Choosing moments to bound the energy of a C₉H₉ radical with one pentagon in the Pariser–Parr–Pople model

The molecule is C₉H₉, with the SMILES [CH2]C=C1C=CC(C=C)=C1. Its nine carbons, numbered in that order, have one π orbital each, and the nine bonds are 1–2–…–8, 3–9 and 6–9. The Hamiltonian is H = −t Σ hᵢⱼ + U Σ nᵢ↑nᵢ↓ + Σ Vᵢⱼ(nᵢ − 1)(nⱼ − 1), where hᵢⱼ = Σσ (c†ᵢσ cⱼσ + h.c.) hops along a bond. Here t = 2.4 eV and U = 11.26 eV. The geometry is idealized as flat, with bonds of 1.4 Å, regular rings, radial bonds from the rings and 120° angles in the chains; 1–2–3–9 and 9–6–7–8 are trans. The last sum has each pair of atoms once. At r Å apart, Vᵢⱼ is Ohno's form U/√(1 + (Ur/14.4)²) rounded to 0.01 eV, which at the shortest distances gives 7.59 eV at 1.40 Å, 5.54 eV at 2.265 Å and 5.25 eV at 2.425 Å.

E₀ is the lowest energy of this finite lattice model with nine π electrons. Which of 11 families of constraints raise a lower bound on it most?

Bounds are rounded outwards (lower ones down, upper ones up), and in the table of candidates, shares between 1.5% and 2% are rounded down. Unless stated otherwise, gaps and percentages come from the printed numbers.

The Hückel levels are −5.393, −3.677, −2.400, −1.332, −0.834, 1.925, 2.400, 4.511 and 4.800 eV, so nine free electrons leave an open shell, with one in the orbital at −0.834 eV, at a total of −26.44 eV. With the interaction, the best determinant found gives E₀ ≤ −17.435 eV, and a Lanczos vector of spin 1/2 over 15,876 determinants gives E₀ ≤ −18.638 eV. Their difference, 1.203 eV, serves as the correlation energy.

A ground state chosen with total Sᶻ = ½ makes the matrix ⟨A†B⟩ positive semidefinite for A, B in any list of operators, and has ⟨A†(Σnᵢ − 9)⟩ = ⟨A†(Sᶻ − ½)⟩ = 0, so the least ⟨H⟩ under these conditions is a lower bound. The first list has 1, cᵢσ, nᵢ, nᵢ↑nᵢ↓, cᵢ↑cᵢ↓, the spins Sᵢ and their adjoints. Averaging over the symmetry (1↔8, 2↔7, 3↔6, 4↔5) leaves 263 unknown moments, and the bound is −26.211 eV. No state has the optimal moments found. They make atom 2 empty, single and double with probabilities p₀ = 0.000, p₁ = 1.000 and p₂ = 0.000, for which Cauchy–Schwarz limits √(⟨h₁₂⟩² + ⟨h₂₃⟩²) to √(8p₁)(√p₀ + √p₂) = 0.00, yet they have √(1.677² + 0.985²) = 1.94.

At atom 3 the equations of motion are
  [c₃↑, H] = −2.4c₂↑ − 2.4c₄↑ − 2.4c₉↑ + 11.26n₃↓c₃↑ + φc₃↑,
  [n₃↓c₃↑, H] = 11.26n₃↓c₃↑ + φn₃↓c₃↑ − 2.4(n₃↓c₂↑ − S⁻₃c₂↓ + c†₂↓c₃↑c₃↓) − 2.4(n₃↓c₄↑ − S⁻₃c₄↓ + c†₄↓c₃↑c₃↓) − 2.4(n₃↓c₉↑ − S⁻₃c₉↓ + c†₉↓c₃↑c₃↓),
where φ = 7.59(n₂ − 1) + 7.59(n₄ − 1) + 7.59(n₉ − 1) + 5.54(n₅ − 1) + … is the potential of the other atoms.
They suggest some of these 11 candidates, each taken together with adjoints, spin-rotated images and i ↔ j:
- Hubbard operators: nᵢ↓cᵢ↑ on the 9 atoms
- bond hops: c†ᵢσ cⱼσ′ on the 9 bonds
- spin-dressed electrons: Sᶻᵢcⱼ↑ + S⁻ᵢcⱼ↓ on the 9 bonds
- charge-dressed electrons: nᵢcⱼ↑ on the 9 bonds
- pair-dressed holes: c†ⱼ↓cᵢ↑cᵢ↓ on the 9 bonds
- electron triples: cᵢ↑cᵢ↓cⱼ↑ on the 9 bonds
- spin-dressed Hubbard operators: Sᶻᵢ(nⱼ↓ − ½)cⱼ↑ + S⁻ᵢ(nⱼ↑ − ½)cⱼ↓ on the 9 bonds
- distant charge dressings: nᵢcₖ↑ on the 11 pairs i, k two bonds apart
- distant pairs: cᵢσ cₖσ′ on the 11 pairs i, k two bonds apart
- two-site density matrices: ρ ⪰ 0 on the 9 bonds
- three-site density matrices: ρ ⪰ 0 on the 11 connected triples

Each round tries every candidate left. The table gives the share of the remaining gap that it closes, and the best is kept. A row ends when its family is kept. We stop after four rounds. Figures for sets whose bounds aren't printed use unrounded values.

candidate | round 1 | round 2 | round 3 | round 4
Hubbard operators | 55% | 13% | 7% | 7%
bond hops | 79%
spin-dressed electrons | <0.1% | 25%
charge-dressed electrons | 44% | 6% | 8% | 12%
pair-dressed holes | 33% | 11% | 19% | 7%
electron triples | 0% | 1% | 0.3% | 1%
spin-dressed Hubbard operators | <0.1% | 0.1% | 1% | 7%
distant charge dressings | 10% | 1% | 3% | 10%
distant pairs | 2% | 2% | 1.9% | 1.6%
two-site density matrices | 30% | 0.1% | 3% | 0%
three-site density matrices | 62% | 12% | 28%

round | added | moments | largest block | seconds for the kept set | E₀ ≥ | gap/correlation energy
1 | bond hops | 741 | 32 | 2.7 | −20.205 | 130%
2 | spin-dressed electrons | 985 | 32 | 4.1 | −19.819 | 98%
3 | three-site density matrices | 1760 | 32 | 16 | −19.493 | 71%
4 | charge-dressed electrons | 2148 | 32 | 23 | −19.391 | 63%

The spin-dressed electrons work together with the bond hops: they raise the bound by under 0.001 eV in round 1, but by 0.386 eV in round 2. Once the bond hops are in, the gain from three-site density matrices falls from 4.691 eV to 0.183 eV. Leaving one family out of the final set multiplies its gap by 2.2 (bond hops), 1.74 (spin-dressed electrons), 1.44 (three-site density matrices) and 1.14 (charge-dressed electrons).

Here are some uncertified moments of the optima found, beside the symmetry-averaged trial state's. Some spin correlations are left out.

moment | round 1 | round 2 | round 4 | trial state
⟨n₁⟩ | 0.992 | 0.986 | 0.988 | 0.977
⟨n₂⟩ | 0.994 | 0.985 | 0.983 | 0.985
⟨n₃⟩ | 0.996 | 0.986 | 0.982 | 0.945
⟨n₄⟩ | 1.011 | 1.022 | 1.018 | 1.038
⟨n₉⟩ | 1.012 | 1.044 | 1.057 | 1.110
⟨n₁↑n₁↓⟩ | 0.124 | 0.128 | 0.136 | 0.136
⟨n₂↑n₂↓⟩ | 0.167 | 0.171 | 0.172 | 0.177
⟨n₃↑n₃↓⟩ | 0.173 | 0.184 | 0.175 | 0.162
⟨n₄↑n₄↓⟩ | 0.163 | 0.183 | 0.178 | 0.206
⟨n₉↑n₉↓⟩ | 0.150 | 0.187 | 0.196 | 0.249
⟨h₁₂⟩ | 1.478 | 1.507 | 1.559 | 1.614
⟨h₂₃⟩ | 0.980 | 0.961 | 0.920 | 0.872
⟨h₃₄⟩ | 1.011 | 0.939 | 0.917 | 0.708
⟨h₃₉⟩ | 1.145 | 1.142 | 1.117 | 1.184
⟨h₄₅⟩ | 1.381 | 1.417 | 1.379 | 1.613
⟨S₁·S₂⟩ | – | −0.346 | −0.378 | −0.395
⟨S₂·S₃⟩ | – | −0.141 | −0.151 | −0.127
⟨S₃·S₄⟩ | – | −0.130 | −0.142 | −0.055
⟨S₃·S₉⟩ | – | −0.198 | −0.211 | −0.210

The mean occupations per one-electron orbital, each rounded on its own, are:

level | round 1 | round 2 | round 4 | trial state
−5.393 | 1.981 | 1.980 | 1.980 | 1.974
−3.677 | 1.992 | 1.962 | 1.941 | 1.903
−2.400 | 1.913 | 1.926 | 1.921 | 1.919
−1.332 | 1.735 | 1.772 | 1.698 | 1.893
−0.834 | 1.193 | 1.141 | 1.199 | 1.044
1.925 | 0.131 | 0.077 | 0.113 | 0.117
2.400 | 0.030 | 0.095 | 0.085 | 0.075
4.511 | 0.006 | 0.021 | 0.034 | 0.041
4.800 | 0.019 | 0.025 | 0.029 | 0.034

With the multipliers checked in interval arithmetic, the families kept give −19.391 ≤ E₀ ≤ −18.638 eV. For the plain Hubbard model on the same graph, in units of t, here is the bracket with the first list and Hubbard operators, and the share of it that one more family closes.

model | Hubbard, U = 1t | Hubbard, U = 2t | Hubbard, U = 4t
E₀ ≤ | −8.965 | −7.278 | −4.950
E₀ ≥ | −9.138 | −7.758 | −5.813
bond hops | 5% | 6% | 6%
spin-dressed electrons | 57% | 56% | 53%
charge-dressed electrons | 28% | 20% | 16%
pair-dressed holes | 24% | 14% | 8%
electron triples | 0% | 0% | 0%
spin-dressed Hubbard operators | 14% | 15% | 21%
distant charge dressings | 16% | 10% | 4%
distant pairs | 0% | 0% | 0%
two-site density matrices | 5% | 2% | 1%
three-site density matrices | 27% | 25% | 26%